Laser alignment of 4-(trifluoromethyl)pyridine at 20 GW/cm²

Treat 4-(trifluoromethyl)pyridine (SMILES FC(F)(F)c1ccncc1) as a rigid rotor with polarizabilities 13.71, 12.89 and 7.48 Å³ along its principal axes of inertia a, b and c (B3LYP/def2-SVPD), in a linearly polarized, nonresonant laser. With no angular momentum about the polarization, a state is a function of the polarization's direction n = (x, y, z) in that frame. In GHz, with L = −i n×∇ on the unit sphere, rounded rotational constants, a coupling of 0.3163 per Å³·GW/cm² and an isotropic shift dropped,

H = 2.92 L_x² + 0.934 L_y² + 0.808 L_z² − 39.4x² − 34.2y².

Ignoring nuclear spin, bound the ground level E, the distance δ to the lowest level that is odd under n → −n, and the alignment ⟨x²⟩. All claims are about this model, not about experiment.

Bounds, including derived ones, are rounded outwards (lower ones down, upper ones up). Percentages come from the printed numbers.

Write X = x², Y = y² and Z = z², so that X + Y + Z = 1. Since ‖(iL_x − w·yz)ψ‖² ≥ 0, L_x² ≥ w(Z − Y) − w²YZ for any real w, and cyclically for the other axes. The choices w = (−2.54, 5.3, −2.76) give

2.92 L_x² ≥ −7.4168(Z − Y) − 18.838672YZ,
0.934 L_y² ≥ 4.9502(X − Z) − 26.23606ZX,
0.808 L_z² ≥ −2.23008(Y − X) − 6.1550208XY,

so H ≥ U ≈ −32.2197X − 29.0133Y − 12.367Z − 18.8387YZ − 26.2361ZX − 6.155XY. A quadratic on a triangle is lowest at a corner, or at a stationary point of an edge or of the inside. The corners give −32.2197, −29.0133 and −12.3670, and the stationary points −29.0771 at (0, 0.942, 0.058), −32.6080 at (0.878, 0, 0.122), −32.5729 at (0.76, 0.24, 0) and −32.7039 at (0.769, 0.148, 0.084). Hence E ≥ −32.704, where the potential alone gives −39.4.

The table shows what each square is worth, with the other w's optimized again. If the w's add to zero, U is the local energy of the exponential of a quadratic form, as in Barta's method. Slack is the distance to the best upper bound below, −31.987985677, relative to the zero-point energy 7.41.

choice | bound | slack
all three free | −32.704 | 9.7%
sum zero: (−2.54, 5.3, −2.76) | −32.704 | 9.7%
without 2.92 L_x² | −34.11 | 29%
without 0.934 L_y² | −36.05 | 55%
without 0.808 L_z² | −34.03 | 28%

Here the third free parameter gains almost nothing over Barta's form.

From above, |x|⁴ has ⟨x²⟩ = 9/11 and energy 1.742·16/7 − 39.4·9/11 − 34.2/11, so E ≤ −31.363, too high by 8.4% of the zero-point energy. To converge, keep the spherical harmonics of one parity up to degree J (Ritz's upper bound), and among the rest replace the potential by −39.4. That lowers H and leaves only degree J + 2 coupled, while higher degrees lie above 0.808(J + 4)(J + 5) − 39.4.

J (even, odd) | E | odd level | δ | time
0, 1 | [−40, −24] | [−35.8, −28.7] | [−12, 12] | 10 ms
2, 3 | [−33.1, −31.0] | [−32.10, −31.65] | [−1.1, 1.5] | 10 ms
4, 5 | [−32.013, −31.941] | [−31.902, −31.890] | [0.039, 0.123] | 10 ms
6, 7 | [−31.9883, −31.9870] | [−31.89842, −31.89829] | [0.0885, 0.0901] | 20 ms
8, 9 | [−31.9879872, −31.9879778] | [−31.89838993, −31.89838922] | [0.089587, 0.089598] | 30 ms
10, 11 | [−31.987985718, −31.987985677] | [−31.898389836, −31.898389832] | [0.0895958, 0.0895959] | 40 ms

This passes the three squares at J = 4. Without the laser δ would be 1.742, so it is now 0.051 of that. E is concave in the coefficient 39.4 of −x², with slope −⟨x²⟩. It is at least −31.6866 at 39 and −32.2914 at 39.8, and at most −31.9879 midway. So (−31.6866 + 31.9879)/0.4 ≤ ⟨x²⟩ ≤ (−31.9879 + 32.2914)/0.4, and the a axis of 4-(trifluoromethyl)pyridine has 0.7532 ≤ ⟨x²⟩ ≤ 0.7588. The last Ritz state has means (0.756, 0.157, 0.087) for (X, Y, Z), uncertified.

Gaps and ratios use the printed bounds unless stated. Intermediate decimals and uncertified values are each rounded from full precision.